Ground-state bootstrap of two planar rotors with cosine coupling

The angles φⱼ have period 2π, and nⱼ = −i ∂/∂φⱼ has no cut-off. H = 0.5n₁² + 0.5n₂² + V, with
  V = −6 cos φ₁ − 6 cos φ₂ − 2 cos 2φ₁ − cos(φ₁ + φ₂) − 2 cos 2φ₂.
Bound the ground energy E₀ on both sides.

Bounds, including derived ones, are rounded outwards (lower ones down, upper ones up). Gaps come from the printed numbers.

The ground state is invariant under (φ₁, φ₂) → (−φ₁, −φ₂) and (φ₁, φ₂) → (φ₂, φ₁). For an angle θ, write i[H, θ] = 2κm with [θ, m] = i, and V′ = i[m, V]. The stationarity of m sin tθ is the recursion 2κt⟨m cos tθ m⟩ = ⟨V′ sin tθ⟩ − ½κt³⟨cos tθ⟩. For instance, at t = 1:
  θ = 2φ₁: κ = 2, m = 0.5n₁, V′ = 3 sin φ₁ + 2 sin 2φ₁ + 0.5 sin(φ₁ + φ₂)
    ⟨m cos θ m⟩ = (4 + 6⟨cos φ₁⟩ − 4⟨cos 2φ₁⟩ + ⟨cos(φ₁ − φ₂)⟩ − 6⟨cos 3φ₁⟩ − 4⟨cos 4φ₁⟩ − ⟨cos(3φ₁ + φ₂)⟩)/16
  θ = φ₁ + φ₂: κ = 1, m = 0.5n₁ + 0.5n₂, V′ = 3 sin φ₁ + 3 sin φ₂ + 2 sin 2φ₁ + sin(φ₁ + φ₂) + 2 sin 2φ₂
    ⟨m cos θ m⟩ = 0.25 + 0.75⟨cos φ₁⟩ + 0.75⟨cos φ₂⟩ − 0.25⟨cos(φ₁ + φ₂)⟩ + ⟨cos(φ₁ − φ₂)⟩ − 0.75⟨cos(2φ₁ + φ₂)⟩ − 0.75⟨cos(φ₁ + 2φ₂)⟩ − 0.5⟨cos(3φ₁ + φ₂)⟩ − 0.25⟨cos(2φ₁ + 2φ₂)⟩ − 0.5⟨cos(φ₁ + 3φ₂)⟩
  θ = φ₁: κ = 0.5, m = n₁, V′ = 6 sin φ₁ + 4 sin 2φ₁ + sin(φ₁ + φ₂)
    ⟨m cos θ m⟩ = 3 + 1.75⟨cos φ₁⟩ + 0.5⟨cos φ₂⟩ − 3⟨cos 2φ₁⟩ − 2⟨cos 3φ₁⟩ − 0.5⟨cos(2φ₁ + φ₂)⟩

For a real periodic F, H is the local energy ε = (H exp F)/exp F plus a positive form in the operators ∂ⱼ − ∂ⱼF. Take
  F = 3.96 cos φ₁ + 3.96 cos φ₂ − 0.1 cos 2φ₁ + 0.13 cos(φ₁ + φ₂) − 0.1 cos 2φ₂
  ∂₁F = −3.96 sin φ₁ + 0.2 sin 2φ₁ − 0.13 sin(φ₁ + φ₂)
  ∂₂F = −3.96 sin φ₂ − 0.13 sin(φ₁ + φ₂) + 0.2 sin 2φ₂
  ε = −7.86925 − 3.8814 cos φ₁ − 3.8814 cos φ₂ + 1.7204 cos 2φ₁ − 0.87 cos(φ₁ + φ₂) + 0.026 cos(φ₁ − φ₂) + 1.7204 cos 2φ₂ − 0.396 cos 3φ₁ + 0.2574 cos(2φ₁ + φ₂) + 0.2574 cos(φ₁ + 2φ₂) − 0.396 cos 3φ₂ + 0.01 cos 4φ₁ − 0.013 cos(3φ₁ + φ₂) + 0.00845 cos(2φ₁ + 2φ₂) − 0.013 cos(φ₁ + 3φ₂) + 0.01 cos 4φ₂
A sum of squares proves ε ≥ −13.321, so E₀ ≥ −13.321.

At level L, an operator O combines products of up to L of V's exponentials, and of up to L − 1 with one nⱼ. Every state has ⟨O†O⟩ ≥ 0, and the ground state is stationary and has ⟨O†[H, O]⟩ ≥ 0 too. The least and greatest ⟨H⟩ that they allow bound E₀, by exactly checked semidefinite duals. The gap is from the lower bound to the best trial energy, relative to the zero-point energy, E₀ − min V ≈ 3.70.

L | operators | lower, from ⟨O†O⟩ alone | lower | upper | gap | seconds
1 | 13 | −13.3056 | −13.3056 | none | 0.0014 | 0.06
2 | 59 | −13.3003845 | −13.30037736 | −13.2986 | 4.9×10⁻⁸ | 0.5

Trial states give E₀ ≤ −13.2982 (a product state) and E₀ ≤ −13.30037718 (all |nⱼ| ≤ 15).

The constraints bound other means too. The last two columns are uncertified.

mean of | certified at level 2, with ⟨H⟩ ≤ the trial energy | an optimum of ⟨O†O⟩ ≥ 0 at level 1 | product state
cos(φ₁ + φ₂) | [0.87184, 0.87185] | 0.87 | 0.87
cos φ₁ | [0.93140, 0.93141] | 0.93 | 0.93
cos 2φ₁ | [0.75337, 0.75339] | 0.75 | 0.75
n₁² | [1.76179, 1.76180] | 1.75 | 1.76
n₁n₂ | [0.06171, 0.06172] | 0.062 | 0 within 10⁻⁴

O = −sin φ₁ + sin φ₂ + 0.2 sin 2φ₁ − 0.2 sin 2φ₂ has zero mean, ⟨O[H, O]⟩ ≤ 0.398 and ⟨O²⟩ ≥ 0.117, so E₁ − E₀ ≤ 3.402 (diagonalization gives 3.391). The harmonic approximation min V + ½Σω, with min V ≈ −17 and ω ≈ 3.74, 4, gives −13.13, which is provably too high.